Zero-point energy of ⁷⁴Ge³⁵Cl⁺ from local energies

The ¹Σ⁺ state of ⁷⁴Ge³⁵Cl⁺, not rotating, is modelled in cm⁻¹ on the whole line by

H = −1.598 d²/dx² + V, V = 41380y² + 1000y³ + 3700y⁴, y = 1 − e⁻ˣ < 1.

Here x = 1.5(r − 2.062) for a bond length r in Å, and the reduced mass 23.739 u gives the kinetic coefficient K = 1.598. V was fitted to CCSD(T)/def2-TZVPP energies from 1.88 to 2.36 Å (rms error 0.8 cm⁻¹ about its unrounded minimum) and made to keep a single well outside that range; the rounded numbers define H.

Enclose the lowest eigenvalue E₀, and test the spectroscopic formulas for ⁷⁴Ge³⁵Cl⁺ against it. All claims are about this model, not about experiment.

Bounds, including any figure marked "at least", are rounded outwards (lower ones down, upper ones up). Slacks and percentages come from the printed numbers.

Expanding, V = 41380(x² − 0.9758x³ + 0.6365x⁴ + …). Perturbation theory then gives levels Y₀₀ + ωₑ(v + ½) − ωₑxₑ(v + ½)², with ωₑ = 2√(1.598·41380) = 514.296568, ωₑxₑ = 1.327495 and Dunham's constant Y₀₀ = 0.048551.

A Morse curve D(y − η)² has levels (2v + 1)√(KD)(1 − η) − K(v + ½)². With D = 41338 and η = −4.2×10⁻⁵, V minus that curve is about −7.292×10⁻⁵ − 3.472y + 42y² + 1000y³ + 3700y⁴, which is at least −0.045 (lowest at y = 0.022). So

E₀ ≥ √(1.598·41338)·1.000042 − 1.598/4 − 0.045 ≥ 256.58.

For A = d/dx + W(y), H = K A†A + U with U = V − KW² + K(1 − y)dW/dy, so E₀ ≥ min U. A linear W repeats the Morse comparison. A term wy² in W would cancel the 1000y³ at w ≈ 1.94, and keeps U bounded below for |w| < √(3700/1.598) = 48.1. Take

W = −0.48793 + 160.96y + 1.94y²,
U ≈ 256.8336 − 0.008908y − 24.35y² + 2.009y³ + 3694y⁴.

U has minima 256.7936 at y = −0.058 and 256.7934 at y = 0.057, so E₀ ≥ 256.793. That removes 75% of the Morse bound's slack. It is still 0.072 under the best upper bound below, 256.8646679. In an uncertified grid solution the discarded K⟨A†A⟩ accounts for 5.2×10⁻⁵ cm⁻¹, and the rest is the mean of U above the bound.

From above, take φ = exp(−160.52x − 161e⁻ˣ). Integrating by parts, 322⟨yⁿ⁺¹⟩ = (0.96 − n)⟨yⁿ⟩ + n⟨yⁿ⁻¹⟩, so ⟨y⟩ = 0.002981, ⟨y²⟩ = 0.00310521971, ⟨y³⟩ = 8.489×10⁻⁶ and ⟨y⁴⟩ = 2.88768×10⁻⁵. The kinetic energy is 1.598·160.52/2, and

E₀ ≤ ⟨H⟩ ≈ 128.255480 + 128.493991 + 0.008489 + 0.106844, at most 256.86481.

The local energy Hφ/φ ≈ 256.91 − 10.29y − 41.76y² + 1000y³ + 3700y⁴ has variance σ² = 0.18957. Also V ≥ 41400(y + 0.0002)² − 1, which puts E₁ above 767.1. Temple's inequality, E₀ ≥ ⟨H⟩ − σ²/(E₁ − ⟨H⟩), then lowers ⟨H⟩ by 0.18957/(767.1 − 256.86481) ≈ 0.000372, to E₀ ≥ 256.86443.

Now multiply φ by a polynomial F(y). Any positive ψ gives Barta's bound E₀ ≥ min Hψ/ψ, which is the factorization with W = −ψ′/ψ; a linear program chooses F for it. Temple's bound uses the F of lowest energy (Ritz's). Each slack is the distance below 256.8646679, relative to the anharmonic shift |E₀ − ωₑ/2| = 0.284.

degree ≤ | Barta | slack | Temple | slack | Ritz (upper) | time
0 | 255.15 | 604% | 256.86443 | 0.084% | 256.86481 | 200 ms
2 | 256.61 | 90% | 256.86442 | 0.087% | 256.86479 | 400 ms
4 | 256.774 | 32% | 256.8646667 | 0.00042% | 256.8646681 | 500 ms
6 | 256.8618 | 1.0% | 256.8646678 | 3.5×10⁻⁵% | 256.8646679 | 700 ms
8 | 256.864625 | 0.015% | 256.8646678 | 3.5×10⁻⁵% | 256.8646679 | 2.9 s

Barta's certificate for degree ≤ 6 is F = 1 + 0.00822y + 0.01514y² − 0.624y³ − 2.28y⁴ − 1.55y⁵ + 3.6y⁶. Its local energy dips to 256.86211 at y = −0.106, 256.86187 at y = −0.008 and 256.86188 at y = 0.084, while φ has an rms width of 0.056 in y. Sturm's theorem shows that neither F nor (H − 256.8618)(Fφ)/φ has a root with y ≤ 1.

Barta's bound passes Temple's for φ alone at degree 8. For ⁷⁴Ge³⁵Cl⁺ the best enclosure is 256.8646678 ≤ E₀ ≤ 256.8646679 cm⁻¹. Hence ωₑ/2 = 257.148 is too high by at least 0.28, ωₑ/2 − ωₑxₑ/4 = 256.8164 is too low by at least 0.048 and ωₑ/2 − ωₑxₑ/4 + Y₀₀ = 256.864961 is too high by at least 0.00029.

Gaps and ratios use the printed bounds unless stated. Intermediate decimals and uncertified values are each rounded from full precision. The final lower bound is the table's at degree 6, and the worked certificates are lower rungs.